The one-dimensional soft-Coulomb model of [Li–H–H–H]²⁺

Four electrons on a continuous line repel by w(r) = 1/√(r² + 2.25), in atomic units. Fixed nuclei of charges 3, 1, 1 and 1 at x = −4, −1.5, 1 and 4 attract each with v(x) = −3/√((x + 4)² + 2.25) − 1/√((x + 1.5)² + 2.25) − 1/√((x − 1)² + 2.25) − 1/√((x − 4)² + 2.25). E is the lowest singlet, and E′ the lowest triplet. Nuclear repulsion is not included.

Bounds, including those on v, orbital energies and Onsager's cost, are rounded outwards (lower ones down, upper ones up). Gaps and the percentage recovered come from the printed numbers.

Cutting the line at ±14 with Neumann conditions can only lower E, and v ≥ −0.498 outside. With one, two, three or four electrons out there, their repulsion dropped and the rest bounded as below, the energy is at least −5.488 − 0.498 = −5.986, −4.190 − 2 × 0.498 = −5.186, −2.351 − 3 × 0.498 = −3.845 or −4 × 0.498 = −1.992. So a lower bound for |x| < 14 holds on the whole line, up to −5.986.

At the nuclei, v(−4) = −2 − 1/√8.5 − 1/√27.25 − 1/√66.25 = −2.657, v(−1.5) = −3/√8.5 − 2/3 − 1/√8.5 − 1/√32.5 = −2.214, v(1) = −3/√27.25 − 1/√8.5 − 2/3 − 1/√11.25 = −1.883 and v(4) = −3/√66.25 − 1/√32.5 − 1/√11.25 − 2/3 = −1.509. Inside the cuts, orbitals 1 to 5 have energies of at least −2.351, −1.932, −1.656, −1.421, −1.216. Dropping w gives E ≥ −2 × 2.351 − 2 × 1.932 = −8.566.

Onsager: w is positive definite, so the four electrons with countercharges 1.6, 0.9, 0.8 and 0.4 at −4, −1.5, 1 and 4 have energy ≥ 0, self-terms included. In place of their repulsion, v becomes −1.4/√((x + 4)² + 2.25) − 0.1/√((x + 1.5)² + 2.25) − 0.2/√((x − 1)² + 2.25) − 0.6/√((x − 4)² + 2.25), at a cost of ½(4 + 1.6² + 0.9² + 0.8² + 0.4²)w(0) + 2.16w(2.5) + 0.32w(3) + 1.28w(5) + 0.36w(5.5) + 0.64w(8) ≤ 3.947. The new levels inside the cuts give E ≥ −2 × 0.853 − 2 × 0.590 − 3.947 = −6.833, recovering 80% of w's effect (about 2.16).

A preliminary trial state gives E ≤ −6.4. Bazley's inequality w ≥ P[P(w + c)⁻¹P]⁻¹P − c holds for any projection P and shift c > 0. If P keeps the orbital products with energy under the cutoff −6.4 + 6c, all others stay at or above −6.4, and a finite matrix gives the bound. Projected singly, the pairs in the orbitals (1,1,2,2), even or odd under exchange, would trade means for harmonic means:
pair | number | ⟨w⟩ | 1/⟨1/(w + 0.02)⟩ − 0.02
(1,1) even | 1 | 0.531 | 0.498
(1,2) odd | 3 | 0.400 − 0.057 ≈ 0.343 | 0.311
(1,2) even | 1 | 0.400 + 0.057 ≈ 0.457 | 0.396
(2,2) even | 1 | 0.423 | 0.351
First order is about −8.566 + 0.531 + 3 × 0.343 + 0.457 + 0.423 ≈ −6.126. The cutoff −6.28 keeps 116 singlets and gives −6.415. The best trial state's main configurations in the first eight orbitals have these uncertified weights.
orbitals | energy | in that matrix's lowest state | in the best trial state
(1,1,2,2) | −2 × 2.351 − 2 × 1.932 = −8.566 | 0.3399 | 0.3396
(1,1,2,3) | −2 × 2.351 − 1.932 − 1.656 = −8.290 | 0.3343 | 0.3340
(1,1,2,4) | −2 × 2.351 − 1.932 − 1.421 = −8.055 | 0.2236 | 0.2225
(1,2,2,3) | −2.351 − 2 × 1.932 − 1.656 = −7.871 | 0.0289 | 0.0285
(1,1,2,5) | −2 × 2.351 − 1.932 − 1.216 = −7.850 | 0.0218 | 0.0212
(1,1,3,4) | −2 × 2.351 − 1.656 − 1.421 = −7.779 | 0.0116 | 0.0120
(1,2,3,3) | −2.351 − 1.932 − 2 × 1.656 = −7.595 | 0.0099 | 0.0103
all others | – | 0.0300 | 0.0319

Rayleigh–Ritz with walls at ±14 gives upper bounds, and gaps are relative to w's effect, 2.16.
c | cutoff | Neumann states | lower | upper | gap | time
0.02 | −6.28 | 116 | −6.4142 | −6.4092 | 0.23% | 70 ms
0.15 | −5.5 | 362 | −6.4111 | −6.4096 | 0.069% | 0.14 s
0.3 | −4.6 | 1022 | −6.41027 | −6.40983 | 0.020% | 0.56 s
So −6.41027 ≤ E ≤ −6.40983. The trial state has ⟨Σw⟩ ≈ 1.86 and largest natural occupations 1.990, 1.865, 0.128, 0.013, with 1.82, 0.89, 0.90 and 0.39 electrons nearest to x = −4, −1.5, 1 and 4.

The same method encloses the other state.
state | bound without w (inside the cuts) | main orbitals and weight | lower | upper | minus E
lowest triplet | −8.290 | (1,1,2,3), 46% | −6.33543 | −6.33492 | [0.07440, 0.07535]

Moving the four nuclei gives:
spacings | nuclear repulsion | that plus E | E′ − E
1.5, 1.5, 2 | 4.0174 | [−3.36103, −3.36048] | [0.19333, 0.19538]
2, 2, 2.5 | 3.3058 | [−3.54221, −3.54124] | [0.12362, 0.12589]
2.5, 2.5, 3 | 2.788816 | [−3.62146, −3.62101] | [0.07440, 0.07535]
3, 3, 3.5 | 2.4021 | [−3.65355, −3.65261] | [0.04130, 0.04404]
4, 4, 4.5 | 1.8699 | [−3.6630, −3.6613] | [0.0107, 0.0153]
The total falls at each step outwards.